An electron and a repulsive charge in a hard sphere with a field gradient

In atomic units and without spin, H = ½p² + 1/r − 0.2(2z² − x² − y²) in the continuum ball r < 3, with ψ = 0 at its wall. Enclose E, the lowest level with L_z = 0 and even parity in z. Levels are counted within that sector.

Bounds are rounded outwards (lower ones and floors down, upper ones up). Gaps come from the printed numbers.

Split off U = −0.2(2z² − x² − y²), which is at least −3.6 in the ball. The rest separates, and local energies bound its first levels:
level | orbital | at least | with U = −3.6
1 | 1s | 1.279 | −2.321
2 | 3d | 2.382 | −1.218
3 | 2s | 3.173 | −0.427
4 | 5g | 4.197 | 0.597
5 | 4d | 5.267 | 1.667
6 | 3s | 6.067 | 2.467

Try f = (3 − r)Y(0, 0), where Y(ℓ, m) are normalized spherical harmonics with Condon–Shortley signs.
  (2z² − x² − y²)Y(0, 0) = r²[(2√5/5)Y(2, 0)], and ⟨r²⟩ = 18/7.
With ⟨½p²⟩ = 5/9 and ⟨1/r⟩ = 5/6, E ≤ 5/9 + 5/6 ≤ 1.389, and the variance is 0.9721. Temple's bound E ≥ ⟨H⟩ − variance/(ρ − ⟨H⟩) needs a floor ρ under level 2 but above ⟨H⟩, and −1.218 is too low.

To raise it, replace U by sU − 3.6(1 − s), so that every level rises with s. A floor ρ for one level then stays valid at larger s. There, each negative root of (H − ρ)v = μ(H − ρ)²v in a basis gives a floor ρ + 1/μ for one of the levels below (Lehmann). With 56 polynomials, and each s chosen beforehand from their Ritz values:
s | floor used | new floors, from level 1 | seconds, given the matrices
0.2 | 2.467 for level 6 | −1.616, −0.596, 0.297, 1.213, 2.304 | 0.003
0.55 | 2.304 for level 5 | −0.476, 0.497, 1.572, 2.274 | 0.003
0.7 | 2.274 for level 4 | −0.029, 0.976, 2.115 | 0.003
1 | 2.115 for level 3 | 0.791, 1.956 | 0.003
With ρ = 1.956 as the floor for level 2, the single function f gives about 1.3889 − 0.9721/0.5671, so E ≥ −0.4. Three orthogonal functions, each normalized, do better:
function | row of H | row of H² | coefficient
(3 − r)Y(0, 0) | 1.3889, −0.4410, −0.5555 | 2.9012, −3.1031, −1.7459 | 5
(3 − r)(r − 3/2)Y(0, 0) | −0.4410, 3.5000, −0.5879 | −3.1031, 19.1772, −3.0445 | 1
r²(3 − r)Y(2, 0) | −0.5555, −0.5879, 1.9764 | −1.7459, −3.0445, 6.4847 | 1
That mixture has ⟨H⟩ ≈ 29.0581/27 ≈ 1.0762, ⟨H²⟩ ≈ 43.6129/27 ≈ 1.6153 and variance 0.457, so 0.55 ≤ E ≤ 1.08.

Lehmann's lower bound is Temple's for the best mixture. Here it and Ritz's upper bound use polynomials in r, x, y and z that vanish at the wall, and Δ ≈ 1.16 is the distance to level 2.
degree | functions | Lehmann from 1.956 | Ritz | gap/Δ | seconds, given the matrices
1 | 1 | −0.4 | 1.4 | 1.6 | 0.003
2 | 2 | 0.32 | 1.31 | 0.85 | 0.004
3 | 4 | 0.75 | 0.88 | 0.11 | 0.006
4 | 6 | 0.775 | 0.867 | 0.079 | 0.007
5 | 9 | 0.790 | 0.803 | 0.011 | 0.01
7 | 16 | 0.79159 | 0.79235 | 6.6e-4 | 0.01
9 | 25 | 0.791657 | 0.791702 | 3.9e-5 | 0.009
11 | 36 | 0.7916825 | 0.7916859 | 2.9e-6 | 0.01
14 | 56 | 0.7916856660 | 0.7916856688 | 2.4e-9 | 0.007
The first floor, −1.218, is below E itself.

The best function has ⟨2z² − x² − y²⟩ ≈ 5.07 (f has 0), and its largest weights are 0.6188 on Y(0, 0), 0.3567 on Y(2, 0), 0.0239 on Y(4, 0), 5.7e-4 on Y(6, 0) and 6.3e-6 on Y(8, 0) (uncertified).

Scaling the applied field:
factor | steps in s | level 2's floor before | after | lower | upper
0.1 | 1 | 2.022 | 2.334 | 1.27603 | 1.27604
0.3 | 2 | 1.302 | 2.234 | 1.24331 | 1.24332
0.7 | 3 | −0.138 | 2.056 | 1.05174 | 1.05175
1 | 4 | −1.218 | 1.956 | 0.79168 | 0.79169
1.3 | 5 | −2.298 | 1.867 | 0.45171 | 0.45172